Sharing out the kinetic energy in H₈⁷⁺ as an eclipsed trigonal dumbbell

Nucleus 1 (charge 1) is at (0,0,0.4); nucleus 2 (charge 1) is at (0,0,−0.4); nuclei 3–5 (charge 1) are at height z = 0.8, 0.6 from the z axis, at azimuths 0°, 120° and 240°; nuclei 6–8 (charge 1) are at height z = −0.8, 0.6 from the z axis, at azimuths 0°, 120° and 240°. They are held fixed. An electron in ℝ³, at distances r₁, …, r₈ from them, has H = −½Δ − 1/r₁ − … − 1/r₈ in atomic units. How well do fragments of fewer than 8 nuclei bound its ground energy E from below?

Bounds are rounded outwards (lower ones down, upper ones up). Gaps, and the percentages of them closed, come from the printed bounds.

The point group D₃h makes the sites within {1,2} and {3–8} equivalent. The distances are
site | to 1 | to 2 | to 3 | to 4 | to 5 | to 6 | to 7 | to 8
1 | 0 | 0.8 | 0.721 | 0.721 | 0.721 | 1.34 | 1.34 | 1.34
3 | 0.721 | 1.34 | 0 | 1.04 | 1.04 | 1.6 | 1.91 | 1.91

If H is an average of Hamiltonians with charges on fewer sites, E is at least the average of their ground energies, since H's ground state is a trial state for each of these fragments. If each fragment's weight is shared among its images under D₃h, it's enough to match the total charges 2 on {1,2} and 6 on {3–8}. Single atoms do best with charge 8 each and the weights 1/4 and 3/4, which gives E ≥ −32. For more sites, a search with linear programs picks weights, and charges in steps of 0.5. Beyond pairs it skips some sets of sites, favouring the most spread out. Pairs are certified in spheroidal coordinates, larger fragments by Birman–Schwinger.

With nearest-neighbour pairs:
−½Δ − 2/r₁ − 6/r₃ (sites 0.721 apart) ≥ −20.81, weight 1
Its images average to H, so E ≥ −20.81.

With all pairs:
−½Δ − 4/r₁ − 4/r₆ (sites 1.34 apart) ≥ −11.29, weight 1/2
−½Δ − 4/r₃ − 4/r₇ (sites 1.91 apart) ≥ −10.16, weight 1/2
The charges add up: (1/2)(4) = 2 on {1,2}; (1/2)(4) + (1/2)(8) = 6 on {3–8}. So E ≥ −(1/2)(11.29) − (1/2)(10.16) ≥ −10.73.

With triples:
−½Δ − 3/r₁ − 2.5/r₆ − 2.5/r₇ (sites 1.34, 1.34, 1.04 apart) ≥ −8.88, weight 2/3
−½Δ − 2.5/r₃ − 2.5/r₄ − 3/r₈ (sites 1.04, 1.91, 1.91 apart) ≥ −7.77, weight 1/3
The charges add up: (2/3)(3) = 2 on {1,2}; (2/3)(5) + (1/3)(8) = 6 on {3–8}. So E ≥ −(2/3)(8.88) − (1/3)(7.77) ≥ −8.51.

With quadruples:
−½Δ − 2/r₁ − 1.5/r₃ − 2/r₇ − 2/r₈ (sites 0.721, 1.34, 1.34, 1.91, 1.91, 1.04 apart) ≥ −7.25, weight 1/2
−½Δ − 2/r₁ − 2/r₃ − 2/r₇ − 2.5/r₈ ≥ −8.42, weight 1/2
The charges add up: (1/2)(2) + (1/2)(2) = 2 on {1,2}; (1/2)(5.5) + (1/2)(6.5) = 6 on {3–8}. So E ≥ −(1/2)(7.25) − (1/2)(8.42) ≥ −7.84.

All 8 nuclei together, with 16 Sturmian shells each, give −7.3851 ≤ E ≤ −7.3831 in 1.8 s. Gaps are measured from −7.3831.
fragments | site sets tried | lower | gap/(−E) | previous gap closed | added time
atoms | 2 | −32 | 333% | – | –
nearest-neighbour pairs | 1 | −20.81 | 182% | 45% | 0.2 s
all pairs | 6 | −10.73 | 45% | 75% | 0.5 s
triples | 6 | −8.51 | 15% | 66% | 19 s
quadruples | 9 | −7.84 | 6.2% | 59% | 21 s

By weight, the chosen pairs are 1.63 apart, against 1.27 over all 28 pairs. Searching again without one pair and its equivalents takes −10.73 to −11.16 for {1,6} and −10.97 for {3,7}. The pair bound lets each fragment choose its own state, with these uncertified moments:
state | ⟨−½Δ⟩ | ⟨1/r⟩ at 1,2 | ⟨1/r⟩ at 3–8
{1,6}, charges 4, 4 | 7.16 | 2.30 | 2.30
{3,7}, charges 4, 4 | 7.73 | – | 2.24
all 8 | 1.9 | 1.61 | 1.01
On average they pay 7.45 of kinetic energy for 18.2 of attraction, where the real state pays 1.9 for 9.3.

The nuclei repel by at least 24.83, so the −20.81 from nearest-neighbour pairs, unlike the atoms' bound, puts this geometry above −0.5, the energy of hydrogen and 7 distant bare nuclei.